Bounds on the magnetization curve of the spin-3/2 Heisenberg antiferromagnet on the fluorite net

Spins 3/2 sit on the infinite fluorite net (eight- and four-coordinated sites). Its 3D cell has three sites (A, B1, B2), and B1(1,0,0) is B1 shifted by (1,0,0) cells. Each cell's eight bonds are equivalent, with J = 1: A–B1, A–B1(1,0,0), A–B1(0,1,0), A–B1(0,0,−1), A–B2, A–B2(0,1,0), A–B2(−1,1,0), A–B2(0,1,1).
H = Σ J Sᵢ·Sⱼ − h Σ Sᶻᵢ counts each bond once, with ħ = 1. Bound the ground-state energy per site e at every h ≥ 0, and the field h* at which all spins become polarized.

Decimal bounds and ranges are rounded outwards (lower ends down, upper ends up). Gaps come from the rounded bounds.

Let c be the mean of ⟨S·S⟩ over the bonds, and m that of ⟨Sᶻ⟩, which by site letter is m = (1/3)m(A) + (2/3)m(B). Then e = (8/3)c − hm. A piece with total spin T has Tᶻ ≤ T, so any rising line under its levels, plotted against T, is an operator inequality in Tᶻ. Averaged over the piece's symmetry copies, it holds for these means in any state. S₁, S₂, … are a piece's spins as listed, and a sum of spins shares its letter with its quantum number.

The bond A–B1 has levels −15/4, −11/4, −3/4, 9/4 at T = 0, 1, 2, 3, so c ≥ max[−15/4, m(A) + m(B) − 15/4, 2m(A) + 2m(B) − 19/4, 3m(A) + 3m(B) − 27/4].
(a) On the eight-arm star {A, B1, B2, B1(1,0,0), B1(0,1,0), B1(0,0,−1), B2(0,1,0), B2(−1,1,0), B2(0,1,1)}, K = S₂+…+S₉ and T = S₁+K give S₁·K = (1/2)T(T+1) − (1/2)K(K+1) − 15/8. Its lowest level for each T is −9/2, −6, −15/2, −9, −21/2, −12, −27/2, −15, −33/2, −18, −39/2, −8, 9/2, 18 at T = 1/2, 3/2, 5/2, 7/2, 9/2, 11/2, 13/2, 15/2, 17/2, 19/2, 21/2, 23/2, 25/2, 27/2, and Tᶻ averages to m(A) + 8m(B). So
  8c ≥ max[−39/2, (23/2)m(A) + 92m(B) − 561/4, (25/2)m(A) + 100m(B) − 607/4, (27/2)m(A) + 108m(B) − 657/4].
(b) On the square {A, A(1,0,0), B1(1,0,0), B2(0,1,0)} (opposite corners first), K = S₁+S₂, L = S₃+S₄ and T = K+L give K·L = (1/2)T(T+1) − (1/2)L(L+1) − (1/2)K(K+1). Its lowest level for each T is −12, −11, −9, −6, −2, 3, 9 at T = 0, 1, 2, 3, 4, 5, 6, and Tᶻ averages to 2m(A) + 2m(B). So
  4c ≥ max[−12, 2m(A) + 2m(B) − 12, 4m(A) + 4m(B) − 13, 6m(A) + 6m(B) − 15, 8m(A) + 8m(B) − 18, 10m(A) + 10m(B) − 22, 12m(A) + 12m(B) − 27].

Minimizing e under these, with c ≤ 9/4, |m(A)| ≤ 3/2 and |m(B)| ≤ 3/2, gives a broken line:
h | optimal c | optimal m(A), m(B) | e ≥
0 to 92/11 | −39/16 | −4/7, 155/112 | −13/2 − (41/56)h
92/11 to 322/27 | −9/4 | −121/322, 443/322 | −6 − (255/322)h
322/27 to 1288/85 | −3/2 | 39/322, 222/161 | −4 − (309/322)h
1288/85 to 200/13 | −1 | 5/14, 39/28 | −8/3 − (22/21)h
200/13 to 350/19 | −1/2 | 209/350, 491/350 | −4/3 − (397/350)h
350/19 to 1890/101 | 9/16 | 69/70, 403/280 | 3/2 − (541/420)h
1890/101 to 108/5 | 3/4 | 19/18, 13/9 | 2 − (71/54)h
above 108/5 | 9/4 | 3/2, 3/2 | 6 − (3/2)h
As e is concave in h, and its slope is at least −3/2, only the corners need proof, each by a positive combination of the inequalities. For example:
  h = 0: e = (8/3)c ≥ −13/2
  h = 200/13: e = (8/273)(16c − 25m(A) − 200m(B)) + (200/91)(c − 2m(A) − 2m(B)) ≥ −2428/273 − 900/91 = −5128/273
  h = 108/5: e = (72/35)(c − 3m(A) − 3m(B)) + (4/105)(16c − 27m(A) − 216m(B)) ≥ −486/35 − 438/35 = −132/5

Trial states give upper bounds. In the cone state the spins have azimuth 0° at A, 180° at B1, 180° at B2 in every cell, and one polar angle θ. So e ≤ −6 sin²θ + 6 cos²θ − (3/2)h cos θ, which is least at cos θ = (1/16)h, up to 1.
State 1 has A down and the rest up: c = −9/4 and m = 1/2, so e ≤ −6 − (1/2)h.
State 2 has all spins up: c = 9/4 and m = 3/2, so e ≤ 6 − (3/2)h.

The pieces are added one at a time below. Gaps are relative to 6.000, the size of the trial energy at h = 0. The last column is what the inequalities allow once e is at most the trial energy, before that is rounded.
h | e ≥ from bonds | with (a) | with (b) | e ≤ | gap | m over its saturated value
0 | −10.000 | −6.500 | −6.500 | −6.000 (state 1) | 8.3% | ≤ 0.53
5 | −12.500 | −10.652 | −10.161 | −8.500 (state 1) | 28% | 0.26 to 0.66
10 | −15.667 | −14.804 | −13.920 | −11.000 (state 1) | 49% | 0.30 to 0.89
15 | −19.834 | −18.956 | −18.395 | −16.546 (cone) | 31% | 0.44 to 1.00
20 | −25.334 | −24.534 | −24.297 | −24.000 (state 2) | 5.0% | 0.75 to 1.00

Above h = 108/5 the lower bound equals the polarized state's energy, so h* ≤ 108/5. The cone is lower than that state up to h = 16. Small tilts εu, with u = 2, −1, −1 on A, B1, B2, do better. As Σ(uᵢ − uⱼ)² is 72, they change a cell's energy by ε²/2 times hΣSᵢuᵢ² − ΣJSᵢSⱼ(uᵢ − uⱼ)² = 9h − 162, which is negative for h < 18. So 18.000 ≤ h* ≤ 21.600.